The ground-state spin of Cr₆Ni₄ as a 10-site fragment of the face-centred cubic lattice

Sites 1, 2, 5, 8 are Ni²⁺ (s = 1); sites 3, 4, 6, 7, 9, 10 are Cr³⁺ (s = 3/2). H = Σ J Sᵢ·Sⱼ over 18 bonds (model values, cm⁻¹):
J = 16 on 3–4, 3–6, 3–7, 4–7, 6–9, 6–10, 7–10, 9–10
J = 12 on 1–2, 5–8
J = 8 on 1–3, 1–4, 2–3, 2–4, 5–6, 5–9, 6–8, 8–9
Without diagonalizing, which total spin from 0 to 13 has the least energy E(S)? M is the total Sᶻ.

Bounds, including those in the coupled state's steps, are rounded outwards (lower ones down, upper ones up) unless marked “about”. Differences and the percentage come from the printed bounds.

Lieb–Mattis fails on the loop 1–2–3–1, with its 3 antiferromagnetic bonds. A best collinear state turns 3, 4, 5, 8, 10 down and frustrates 1–2, 3–4, 5–8, 6–9, for an energy −408 + 2×96 = −216 and |M| = 0.

S(A) sums the spins on the sites A, and a ⊗ b → c gives the sizes of two spins and of their sum. In a coupled state Sᵢ acts as gᵢS(A) (projection theorem), with g = 1 at first. Joining A to B adds the energy K times the product S(A)·S(B), where K = Σ J gᵢgⱼ over the bonds between them:
  Align S(1,2,7) to 7/2: g = 2/7 for s = 1 and 3/7 for s = 3/2, inner bonds 12×1 = 12.
  Align S(5,8,10) to 7/2: g = 2/7 for s = 1 and 3/7 for s = 3/2, inner bonds 12×1 = 12.
  S(5,8,10) with S₉, 7/2 ⊗ 3/2 → 2: product (6 − 15.75 − 3.75)/2 = −6.75, K = 2×8×(2/7) + 16×(3/7) = 80/7, energy −540/7; g scales by (15.75 − 6.75)/6 = 3/2 and −1/2.
  S(1,2,7) with S₄, 7/2 ⊗ 3/2 → 2: product (6 − 15.75 − 3.75)/2 = −6.75, K = 2×8×(2/7) + 16×(3/7) = 80/7, energy −540/7; g scales by (15.75 − 6.75)/6 = 3/2 and −1/2.
  S(1,2,4,7) with S₆, 2 ⊗ 3/2 → 7/2: product (15.75 − 6 − 3.75)/2 = 3, K = 0, energy 0; g scales by (6 + 3)/15.75 = 4/7 and 3/7.
  S₃ with S(5,8,9,10), 3/2 ⊗ 2 → 7/2: product (15.75 − 3.75 − 6)/2 = 3, K = 0, energy 0; g scales by (3.75 + 3)/15.75 = 3/7 and 4/7.
  S(1,2,4,6,7) with S(3,5,8,9,10), 7/2 ⊗ 7/2 → 0: product (0 − 15.75 − 15.75)/2 = −15.75, K = 4×8×(12/49)×(3/7) + 2×16×(−2/7)×(3/7) + 16×(3/7)×(3/7) + 2×16×(18/49)×(3/7) + 16×(18/49)×(18/49) > 9.5760, energy < −150.82.
So min E ≤ 2×12 − 2×540/7 − 150.82 < −281.10, with S = 0. A matrix-product state certifies E(0) ≤ −295.68. Any sector with a lower bound above that is out.

Split H − 44M into solvable pieces, whose minima add up to a lower bound. M′ is a piece's own M:
  16 S₃·S₆ is least at 3/2 ⊗ 3/2 → 0: 16×(−3.75) = −60
  16 S₇·S₁₀ − 20M′ is least at 3/2 ⊗ 3/2 → 1: 16×(−2.75) − 20×1 = −64
  4 S₃·S(1,2) − 10M′ is least at 3/2 ⊗ 2 → 3/2: 4×(−3) − 10×(3/2) = −27; likewise S₆·S(5,8)
  2 S(1,2,3)² − 10M′ is least at spin 3/2: 2×3.75 − 10×(3/2) = −7.5; likewise S(5,6,8)²
  4 S(1,2,4)² − 20M′ is least at spin 3/2: 4×3.75 − 20×(3/2) = −15; likewise S(5,8,9)²
  8 S(3,4,7)² − 24M′ is least at spin 1/2: 8×0.75 − 24×(1/2) = −6; likewise S(6,9,10)²
Bonds in several pieces get their full J: 8 + 4 = 12 on 1–2; 2×4 = 8 on 1–3 (and bonds equivalent by symmetry). The pieces' fields total 20 + 2×10 = 40 on 1, 2, 5, 8; 24 + 2×10 = 44 on 3, 6; 24 + 20 = 44 on 4, 7, 9, 10. The field missing on single spins costs at most 4×4×1 = 16. Subtract the squares' s(s+1) terms, 273. The sum is −60 − 64 − 2×27 − 2×7.5 − 2×15 − 2×6 − 16 − 273 = −524, so at M = S, E(S) ≥ −524 + 44S. That reaches −295.68 at S ≈ 5.19, and excludes S ≥ 6.

A moment bound minimizes ⟨H⟩ requiring only ⟨O†O⟩ ≥ 0 for spin polynomials O of a given degree (at degree 3, scalars and vectors on connected sites), and that S² acts as S(S+1) in the moments used. Optimality adds two facts about a sector's lowest state: ⟨[H, Sᵢ·Sⱼ×Sₖ]⟩ = 0, and ⟨[O, [H, O]]⟩ ≥ 0 for O = Σ c Sᵢ·Sⱼ. Certified bounds on E(S) (costs are for S = 0), with a dash where one wasn't run:
S | multiplets | degree 1 (17 moments, <0.1 s) ≥ | degree 2 (290, 0.3 s) ≥ | + optimality (290, 0.3 s) ≥ | + degree 3 (1422, 2 s) ≥ | trial ≤
0 | 1818 | −378.01 | −302.86 | −301.44 | −296.75 | −295.68
1 | 5002 | −373.08 | −297.80 | −296.46 | −292.14 | −290.38
2 | 7005 | −363.24 | −287.50 | – | – | –
3 | 7533 | −348.47 | −271.86 | – | – | –
4 | 6777 | −328.77 | −250.46 | – | – | –
5 | 5253 | −304.16 | −222.47 | – | – | –
The spins not listed are already excluded.

Degree 1 removes none; degree 2 removes S = 2 to 5; optimality removes none; degree 3 removes S = 1. E(0) is enclosed to 1.07 cm⁻¹ (0.36% of 295.68). So the ground state has S = 0, as the collinear state suggests. The lowest level of another spin lies between −292.14 + 295.68 = 3.54 and −290.38 + 296.75 = 6.37 cm⁻¹ higher. In H − hM, no higher spin crosses before h = 3.54 cm⁻¹, about 3.8 T at g = 2 (0.9337 cm⁻¹ per tesla).

Uncertified, symmetrized ⟨Sᵢ·Sⱼ⟩ at S = 0 in the last relaxation (trial state in brackets), for one bond of each symmetry class: −1.02 (−1.00) on 1–2, −0.46 (−0.49) on 1–3, −0.85 (−0.81) on 1–4, −0.56 (−0.66) on 3–4, −2.89 (−2.86) on 3–6, −1.77 (−1.74) on 3–7, −2.06 (−1.99) on 4–7, −2.73 (−2.75) on 7–10.